A ladder of bounds on the lowest ¹Σg⁺, ³Σu⁺ and ¹Σu⁺ levels of two electrons on charges 1/2, 3/2 and 1/2 (line, R = 1.5 bohr)

Two electrons move in the continuum around fixed point charges: X(1), X(2) and X(3) lie on a line in that order, with spacing R, where R = 1.5. In atomic units Ĥ = h₁ + h₂ + 1/r₁₂, with h = −∇²/2 − (1/2)/r_X(1) − (3/2)/r_X(2) − (1/2)/r_X(3). Energies omit the Coulomb energy among the centres, 2·(3/4)/1.5 + (1/4)/3 ≈ 1.083. The point group is D∞h, of whose rotations about the z axis only multiples of 45° are used to sort the states. In each of the sectors ¹Σg⁺ (totally symmetric), ³Σu⁺ (transforming like z) and ¹Σu⁺, the levels are E₀ ≤ E₁ ≤ …, with each multiplet counted once. Enclose E₀.

Bounds are rounded outwards (lower ones and ρ down, upper ones up). Percentage gaps come from the printed numbers.

The simplest bound unites the centres. With the hydrogen-like g_A = −∇²/2 − 2.5/r_A, h = (1/5)g_X(1) + (3/5)g_X(2) + (1/5)g_X(3), so dropping the repulsion and filling each g's shells gives at least −6.25 for singlets (1s²) and −3.90625 for triplets (1s 2s). The states of h below −0.159 are counted by the eigenvalues above 1 of its Birman–Schwinger kernel. Expanding that in 1518 Sturmians, with a bound on the rest, shows that eigenvalue number 31 is at most 0.913, so there are only 30: 6×σg + 4×σu + 4×πu + 2×πg + 2×δg + δu + φu. Gaussian orbitals |i⟩ approximate those, and 3×σu + 3×σg + 2×πu + πg + δg more allow for correlation. Bounds on their residuals prove h ≥ Σ eᵢ|i⟩⟨i| − 0.159(1 − P), where P projects on all 44. These are the main ones used below, with their radius about the centre of charge, their mean inverse distance from each kind of centre (which shows where they sit) and their e:

orbital | √⟨r²⟩ | ⟨1/r_X(1)⟩ | ⟨1/r_X(2)⟩ | e
1σg | 1.09 | 0.67 | 1.54 | −1.7801
1σu | 2.24 | 0.67 | 0.58 | −0.8330
2σg | 3.18 | 0.41 | 0.55 | −0.6241
3σg | 4.1 | 0.35 | 0.31 | −0.3810
2σu | 5.4 | 0.27 | 0.26 | −0.3499
4σg | 6.6 | 0.20 | 0.25 | −0.2977
3σu | 7.4 | 0.17 | 0.16 | −0.1998
4σu | 9.9 | 0.15 | 0.15 | −0.1951

¹Σg⁺ has 9·10/2 (σg⊗σg) + 7·8/2 (σu⊗σu) + 6·7/2 (πu⊗πu) + 3·4/2 (πg⊗πg) + 3·4/2 (δg⊗δg) + 1·2/2 (δu⊗δu) + 1·2/2 (φu⊗φu) = 108 configurations. ³Σu⁺ has 9·7 (σg⊗σu) + 6·3 (πu⊗πg) + 3·1 (δg⊗δu) = 84 configurations. ¹Σu⁺ has 9·7 (σg⊗σu) + 6·3 (πu⊗πg) + 3·1 (δg⊗δu) = 84 configurations. Without repulsion a configuration has its bare energy, the sum of its e. A state with an electron outside P is only known to lie above −1.7801 − 0.159 = −1.9391, a ceiling on every bound from these orbitals. Bazley's projection restores part of the repulsion: by Cauchy–Schwarz, 1/r₁₂ is at least the operator that is (Q r₁₂ Q)⁻¹ on a set Q of configurations and 0 elsewhere, so that replacement lowers every level.

Alone in Q, a configuration is lifted by 1/⟨r₁₂⟩, which is less than its true ⟨1/r₁₂⟩, while the others stay at their bare energies. The lowest few are:

sector | configuration | bare | ⟨r₁₂⟩ | bare + 1/⟨r₁₂⟩ | ⟨1/r₁₂⟩
¹Σg⁺ | (1σg)² | −1.7801 − 1.7801 = −3.5602 | 1.392 | −2.84 | 0.971
¹Σg⁺ | 1σg 2σg | −1.7801 − 0.6241 = −2.4042 | 3.066 | −2.08 | 0.490
¹Σg⁺ | 1σg 3σg | −1.7801 − 0.3810 = −2.1611 | 3.945 | −1.91 | 0.313
¹Σg⁺ | 1σg 4σg | −1.7801 − 0.2977 = −2.0778 | 6.285 | −1.92 | 0.230
³Σu⁺ | 1σg 1σu | −1.7801 − 0.8330 = −2.6131 | 2.481 | −2.21 | 0.473
³Σu⁺ | 1σg 2σu | −1.7801 − 0.3499 = −2.1300 | 5.201 | −1.94 | 0.237
³Σu⁺ | 1σg 3σu | −1.7801 − 0.1998 = −1.9799 | 7.063 | −1.84 | 0.162
³Σu⁺ | 1σg 4σu | −1.7801 − 0.1951 = −1.9752 | 9.366 | −1.87 | 0.139
¹Σu⁺ | 1σg 1σu | −1.7801 − 0.8330 = −2.6131 | 2.107 | −2.14 | 0.623
¹Σu⁺ | 1σg 2σu | −1.7801 − 0.3499 = −2.1300 | 5.167 | −1.94 | 0.263
¹Σu⁺ | 1σg 3σu | −1.7801 − 0.1998 = −1.9799 | 7.063 | −1.84 | 0.162
¹Σu⁺ | 1σg 4σu | −1.7801 − 0.1951 = −1.9752 | 9.355 | −1.87 | 0.148

With Q made of all configurations of the lowest orbitals (50 s in all), each sector's first two levels are bounded as follows:

orbitals | size of Q in ¹Σg⁺ | E₀ ≥ | E₁ ≥ | size of Q in ³Σu⁺ | E₀ ≥ | E₁ ≥ | size of Q in ¹Σu⁺ | E₀ ≥ | E₁ ≥
1 | 1 | −2.8418 | −2.4042 | 0 | −2.6131 | −2.1300 | 0 | −2.6131 | −2.1300
2 | 2 | −2.8369 | −2.4042 | 1 | −2.2101 | −2.1300 | 1 | −2.1385 | −2.1300
4 | 3 | −2.8330 | −2.4042 | 1 | −2.2101 | −2.1300 | 1 | −2.1385 | −2.1300
5 | 5 | −2.8149 | −2.1611 | 2 | −2.2030 | −2.1300 | 2 | −2.1382 | −2.1300
8 | 9 | −2.8146 | −2.0778 | 4 | −2.2015 | −2.1300 | 4 | −2.1344 | −2.1300
13 | 14 | −2.8120 | −2.0778 | 8 | −2.1978 | −1.9799 | 8 | −2.1337 | −1.9799
18 | 29 | −2.8080 | −2.0463 | 18 | −2.1970 | −1.9752 | 18 | −2.1331 | −1.9752
30 | 49 | −2.8054 | −2.0454 | 34 | −2.1955 | ceiling | 34 | −2.1315 | ceiling
37 | 77 | −2.7876 | −2.0399 | 57 | −2.1890 | ceiling | 57 | −2.1196 | ceiling
44 | 108 | −2.7492 | −2.0282 | 84 | −2.1800 | ceiling | 84 | −2.1101 | ceiling

For a normalized ψ of K symmetrized correlated Gaussians, λ = ⟨Ĥ⟩ is an upper bound and r = (Ĥ − λ)ψ is the residual. If λ < ρ ≤ E₁, then (Ĥ − E₀)(Ĥ − ρ) ≥ 0, which gives Temple's E₀ ≥ λ − ‖r‖²/(ρ − λ). Even with half its kinetic energy, h is certified to stay above −3. So with T the electrons' kinetic energy and any s > 0, Ĥ + c ≥ (T + s)/2 for c = 6 + s/2. Dividing the product by Ĥ + c discounts the residual's short wavelengths, and gives the weighted bound E₀ ≥ λ − μ(ρ + c)/(ρ − λ) for a certified μ ≥ 2⟨r|(T + s)⁻¹|r⟩. Both norms are rounded up far enough to cover the rounding of λ.

¹Σg⁺ has ρ = −2.029, s = 2 and c = 7:

K | λ | ‖r‖² | μ | Temple's bound | weighted bound | seconds
4 | −2.698 | 1.52 | 0.0410 | −4.98 | −3.003 | 0.3
8 | −2.7153 | 0.781 | 0.00865 | −3.86 | −2.7780 | 0.7
16 | −2.7184 | 0.484 | 0.00164 | −3.421 | −2.7303 | 1.4
32 | −2.71900 | 0.188 | 0.000177 | −2.992 | −2.72028 | 3.2
64 | −2.7190692 | 0.0510 | 1.37×10⁻⁵ | −2.7930 | −2.7191679 | 8.7
128 | −2.71907395 | 0.0241 | 8.70×10⁻⁷ | −2.7540 | −2.71908022 | 25
256 | −2.719074208 | 0.0163 | 1.30×10⁻⁷ | −2.7427 | −2.719075145 | 90

In the last row ρ − λ = 0.690074208, so the weighted bound subtracts 1.30×10⁻⁷·4.971/0.690074208 ≤ 0.000000937.

³Σu⁺ has ρ = −1.94, s = 2 and c = 7:

K | λ | ‖r‖² | μ | Temple's bound | weighted bound | seconds
4 | −2.156 | 1.02 | 0.0334 | −6.88 | −2.939 | 0.2
8 | −2.1712 | 0.722 | 0.0120 | −5.30 | −2.4339 | 0.5
16 | −2.1762 | 0.410 | 0.00242 | −3.92 | −2.2281 | 1.2
32 | −2.17720 | 0.157 | 0.000298 | −2.840 | −2.18356 | 2.7
64 | −2.177315 | 0.0603 | 2.21×10⁻⁵ | −2.432 | −2.177787 | 7.7
128 | −2.1773234 | 0.0244 | 2.32×10⁻⁶ | −2.281 | −2.1773729 | 25
256 | −2.17732415 | 0.0146 | 3.53×10⁻⁷ | −2.2389 | −2.17733168 | 87

In the last row ρ − λ = 0.23732415, so the weighted bound subtracts 3.53×10⁻⁷·5.06/0.23732415 ≤ 0.00000753.

¹Σu⁺ has ρ = −1.94, s = 2 and c = 7:

K | λ | ‖r‖² | μ | Temple's bound | weighted bound | seconds
4 | −2.079 | 1.12 | 0.0384 | −10.14 | −3.477 | 0.2
8 | −2.093 | 0.733 | 0.0154 | −6.89 | −2.603 | 0.5
16 | −2.1008 | 0.389 | 0.00276 | −4.52 | −2.1877 | 1.2
32 | −2.1019 | 0.156 | 0.000428 | −3.066 | −2.1153 | 2.7
64 | −2.10210 | 0.0631 | 3.75×10⁻⁵ | −2.492 | −2.10328 | 7.6
128 | −2.1021173 | 0.0307 | 2.92×10⁻⁶ | −2.292 | −2.1022085 | 24
256 | −2.1021182 | 0.0184 | 4.41×10⁻⁷ | −2.216 | −2.1021320 | 87

In the last row ρ − λ = 0.1621182, so the weighted bound subtracts 4.41×10⁻⁷·5.06/0.1621182 ≤ 0.0000138.

Here are the lower bounds together. In brackets is each one's gap to the best upper bound, relative to the ionization energy (the ion's ground energy, from a separate trial function, less this level's upper bound: −1.780 + 2.719 = 0.939 for ¹Σg⁺, −1.780 + 2.177 = 0.397 for ³Σu⁺, −1.780 + 2.102 = 0.322 for ¹Σu⁺).

method | ¹Σg⁺ | ³Σu⁺ | ¹Σu⁺
united centres | −6.25 (376%) | −3.907 (436%) | −6.25 (1288%)
bare | −3.5602 (90%) | −2.6131 (110%) | −2.6131 (159%)
Bazley, one configuration | −2.8418 (13%) | −2.2101 (8.3%) | −2.1385 (11%)
Bazley, 44 orbitals | −2.7492 (3.2%) | −2.1800 (0.67%) | −2.1101 (2.5%)
Temple | −2.7427 (2.5%) | −2.2389 (16%) | −2.216 (35%)
weighted | −2.719075145 (0.00010%) | −2.17733168 (0.0019%) | −2.1021320 (0.0043%)
E₀ ∈ | [−2.719075145, −2.719074208] | [−2.17733168, −2.17732415] | [−2.1021320, −2.1021182]

³Σu⁺ − ¹Σg⁺ is in [0.541742528, 0.541750995], and the first row whose bound on ³Σu⁺ proves that order is "bare". ¹Σu⁺ − ¹Σg⁺ is in [0.616942208, 0.616956945], and the first row whose bound on ¹Σu⁺ proves that order is "bare". Adding at least 1.083 for the centres puts ³Σu⁺ above −1.095, at least 0.155 above separated centres with one 1s electron on a charge 3/2 and one 1s electron on a charge 1/2 (−9/8 − 1/8 = −1.25). The lowest triplet is ³Σu⁺, as the same methods give ³Σg⁺ ≥ −2.0749, ³Πu ≥ −2.0551 and at least −1.9391 in every other sector. The last trial functions have these means, which are not bounds (Σ runs over the electrons, and equivalent centres are averaged):

state | kinetic energy | r₁₂ | 1/r₁₂ | Σ1/r_X(1) | Σ1/r_X(2)
¹Σg⁺ | 1.718 | 1.81 | 0.722 | 1.305 | 2.569
³Σu⁺ | 1.579 | 2.98 | 0.396 | 1.236 | 1.944
¹Σu⁺ | 1.546 | 3.18 | 0.401 | 1.130 | 1.946